The spin of five strongly repelling electrons on a six-site cluster with 11 bonds

The six sites have one orbital each, and the 11 bonds are 1–2–3–4–5, 1–3, 1–4, 2–4, 2–5, 2–6, 3–5 and 3–6. The Hamiltonian is H = −t Σ hᵢⱼ + U Σ nᵢ↑nᵢ↓, where hᵢⱼ = Σσ (c†ᵢσ cⱼσ + h.c.) hops along a bond. Here t = −1, so energies are in units of |t|.

This finite Hubbard model holds five electrons, and E(S) is its lowest energy with total spin S. Which spin does the ground state have at large U, and from which U on can that be proved?

Each U that suffices for the proof is rounded up, as are bounds marked ≤, and any U up to which a trial state wins is rounded down. Ratios and percentages come from the printed numbers.

The one-electron levels are −2, −1.2924, −1, 0, 0.3973 and 3.8951. The fully polarized state fills the lowest five, for an energy of −3.8951 at any U. There is one hole, and the product of the matrix elements −t is positive around every loop, so Nagaoka's theorem puts that state among the lowest at U = ∞. Let T be the hopping, P project on states with no doubly occupied site, and Q = 1 − P. At U = ∞ only PTP is left.

S | multiplets in P | in Q | lowest of T | lowest of PTP
1/2 | 30 | 180 | −7.5848 | −3.3435
3/2 | 24 | 60 | −6.2924 | −3.7596
5/2 | 6 | 0 | −3.8951 | −3.8951

The sextet wins at U = ∞, and since that state feels no repulsion, its energy E* ≈ −3.8951 is an upper bound at every U. For another spin, let γ be the height of PTP above E*, and κ the depth of T below E*, so that Q(H − E*)Q ≥ U − κ. With B = QTP, the Schur complement shows that this spin lies above E* once U > κ + ‖B(PTP − E*)⁻¹B†‖, and more crudely once U > κ + ‖B‖²/γ. For S = 3/2 the crude value is about 2.3973 + 17.00/0.1355. Keeping all of QHQ gives the exact U at which the spin passes E*. Each value is rounded up and verified (0.06 s in all), and covers every larger U.

S | κ | γ | ‖B‖² | U that suffices: crude | with the resolvent | with all of QHQ
1/2 | 3.6897 | 0.5516 | 21.22 | 42.2 | 20.7 | 15.3
3/2 | 2.3973 | 0.1355 | 17.00 | 128 | 33.3 | 29.4

So the ground state is a sextet for every U ≥ 29.4. The crude test asks for 4.4 times that, and the resolvent for 1.13 times. Trial states show where full polarization fails. Moving the top electron to the lowest orbital with its spin reversed gains 2.3973, and costs U times the double occupancy Σ⟨nᵢ↑⟩⟨nᵢ↓⟩ = 2×0.808×0.200 + 2×0.734×0.200 + 0.282×0.200 ≈ 0.673. A Gutzwiller factor g on the doubly occupied amplitudes trades one for the other.

g | ⟨T⟩ − E* ≤ | double occupancy ≤ | beats E* for U <
1 | −2.3972 | 0.67343 | 3.55
0.7 | −2.2333 | 0.50259 | 4.44
0.5 | −1.7930 | 0.34016 | 5.27
0.3 | −0.8835 | 0.15654 | 5.64
0.2 | −0.2317 | 0.07620 | 3.04
0.1 | 0.5096 | 0.02021 | never

The best state with one reversed spin beats E* up to U = 29.3. The threshold for full polarization therefore lies between 29.3 and 29.4. The table's best Gutzwiller state gets to 19% of the latter. Uncertified values of E(S) − E*, for the spins that depend on U, are:

U | S = 1/2 | S = 3/2
1 | −2.778 | −1.789
2 | −2.076 | −1.325
5 | −0.927 | −0.615
10 | −0.266 | −0.256
20 | 0.126 | −0.063
50 | 0.378 | 0.056
100 | 0.465 | 0.096

Other electron numbers N < 6 go the same way.

N | E* | other S | κ | γ | ‖B‖² | U with the resolvent | with all of QHQ
2 | −3.3190 (S = 0) | 1 | −0.0266 | 0.0266 | 0.00 | 0 | 0
3 | −4.3590 (S = 1/2) | 3/2 | −0.0666 | 0.0666 | 0.00 | 0 | 0
4 | −4.2924 (S = 2) | 0 | 2.2924 | 0.3276 | 20.19 | 16.4 | 12.4
4 | the same | 1 | 2.0000 | 0.1120 | 18.39 | 44.7 | 40.5